Ground-state bootstrap of two coupled Kerr oscillators

Bosonic modes a and b have, with no cut-off on the number of quanta,
  H = a†²a² − a†a + 0.5b†²b² − b†b + 0.5(a†b + b†a).
Bound its lowest eigenvalue E₀ on both sides.

Bounds, including derived ones, are rounded outwards (lower ones down, upper ones up). Widths and growth factors come from the printed numbers, and keep two significant digits.

H conserves a†a + b†b. Means are taken in a ground state, averaged over all phase rotations that fix H and complex conjugation, so they are real. The equations of motion are
  [a, H] = 2a†a² − a + 0.5b
  [b, H] = b†b² + 0.5a − b
Stationarity, ⟨[O, H]⟩ = 0, gives
  O = a†b: −2⟨a†b†a²⟩ + ⟨b†²ab⟩ + 0.5⟨a†a⟩ − 0.5⟨b†b⟩ = 0
No operator lowers the ground energy, so ⟨O†[H, O]⟩ ≥ 0:
  O = a: −2⟨a†²a²⟩ + ⟨a†a⟩ − 0.5⟨b†a⟩ ≥ 0
  O = a†: 2⟨a†²a²⟩ + 3⟨a†a⟩ + 0.5⟨b†a⟩ − 1 ≥ 0
  O = b: −⟨b†²b²⟩ − 0.5⟨b†a⟩ + ⟨b†b⟩ ≥ 0
  O = b†: ⟨b†²b²⟩ + 0.5⟨b†a⟩ + ⟨b†b⟩ − 1 ≥ 0
  O = a†a: −0.5⟨b†a⟩ ≥ 0
  O = a†b: 2⟨a†²b†a²b⟩ − ⟨a†b†²ab²⟩ − 0.5⟨a†b†a²⟩ + 4⟨a†b†ab⟩ + 0.5⟨b†²ab⟩ − ⟨b†²b²⟩ − 0.5⟨b†a⟩ ≥ 0

For a short certificate, H equals −2.9 + Σ v†Gv, where the positive pivots of G's Gaussian elimination show that it is a sum of squares:
  v = (b†b, b†a, a†b, a†a, 1), G = [0.47, 0.0926, −0.1429, −0.1181, −0.7653; 0.0926, 0.0868, −0.0603, −0.26, 0.183; −0.1429, −0.0603, 0.0606, 0.152, 0.0724; −0.1181, −0.26, 0.152, 0.864, −0.9754; −0.7653, 0.183, 0.0724, −0.9754, 2.9], pivots ≈ 0.47, 0.069, 0.0021, 0.0044, 0.014
    v†Gv = 0.864a†²a² − 0.108(a†²ab + a†b†a²) − 0.0603(a†²b² + b†²a²) − 0.0888a†b†ab − 0.0503(a†b†b² + b†²ab) + 0.47b†²b² − a†a + 0.5(a†b + b†a) − b†b + 2.9
  v = (b², ab, a²), G = [0.03, 0.0503, 0.0603; 0.0503, 0.0888, 0.108; 0.0603, 0.108, 0.136], pivots ≈ 0.030, 0.0045, 0.0041
    v†Gv = 0.136a†²a² + 0.108(a†²ab + a†b†a²) + 0.0603(a†²b² + b†²a²) + 0.0888a†b†ab + 0.0503(a†b†b² + b†²ab) + 0.03b†²b²
So E₀ ≥ −2.9.

By themselves, squares O†O with O above degree 2 add nothing, since their leading terms can't cancel. They count in the rows that impose both ⟨O†O⟩ ≥ 0 and ⟨O†[H, O]⟩ ≥ 0. The table has the least and greatest ⟨H⟩ that the constraints allow, for all O up to a degree, from exactly checked semidefinite duals. The width between them is relative to 1.21, the best upper bound's gain over the best coherent state, whose energy is about −1.639.

constraints | free moments | lower | upper | width | seconds
squares only | 9 | −2.879 | none | — | 0.04
both, degree 2 | 14 | −2.876 | −0.65 | 1.8 | 0.09
both, degree 3 | 23 | −2.858 | −2.57 | 0.24 | 0.2
both, degree 4 | 34 | −2.84579095 | −2.750 | 0.079 | 0.5
both, degree 5 | 47 | −2.84579095 | −2.84579094 | 8.3×10⁻⁹ | 2

A trial state with 30 oscillator states a mode gives E₀ ≤ −2.84579094. With constraints left out at degree 4, each bound's distance from the opposite end of the best interval, [−2.84579095, −2.84579094], grows by the factor in brackets:

restriction | lower | upper
O above degree 2 only annihilates | −2.876 (×3.0×10⁶) | −0.74 (×22)
O above degree 2 has at most one creation operator | −2.84618 (×39000) | −1.16 (×18)
no O above degree 2 mixes modes | −2.8550 (×9.2×10⁵) | −1.73 (×12)
⟨O†[H, O]⟩ ≥ 0 only to degree 3, stationarity kept | −2.84579095 (×1.0) | −2.72 (×1.3)
⟨O†O⟩ only to degree 3 | −2.8477 (×1.9×10⁵) | −2.71 (×1.4)

With ⟨H⟩ at most the trial state's energy, the constraints bound other means, beside uncertified values.

mean of | certified at degree 4 | an optimum with squares only
a†a | [1.18156, 1.18157] | 1.22
b†b | [1.81843, 1.81844] | 1.80
a†²a² | [0.50217, 0.50218] | 0.53
a†b + b†a | [−2.47186, −2.47185] | −2.48
a†b†ab | [1.86095, 1.86096] | 1.94

The best coherent state, rounded to a = −0.9 and b = 1.2, gives E₀ ≤ −1.637. On the Fock states |0, 3⟩, |1, 2⟩, |2, 1⟩, |3, 0⟩,
  H = [0, 0.5√3, 0, 0; 0.5√3, −2, 1, 0; 0, 1, −1, 0.5√3; 0, 0, 0.5√3, 3],
and the vector (−0.3, 1, −0.58, 0.09) gives E₀ ≤ −2.84568. The ratio ⟨a†²a²⟩/⟨a†a⟩² is in [0.3596, 0.3598], so the number distribution is narrower than Poisson's. The covariance of a†a and b†b is negative, in [−0.28767, −0.28762].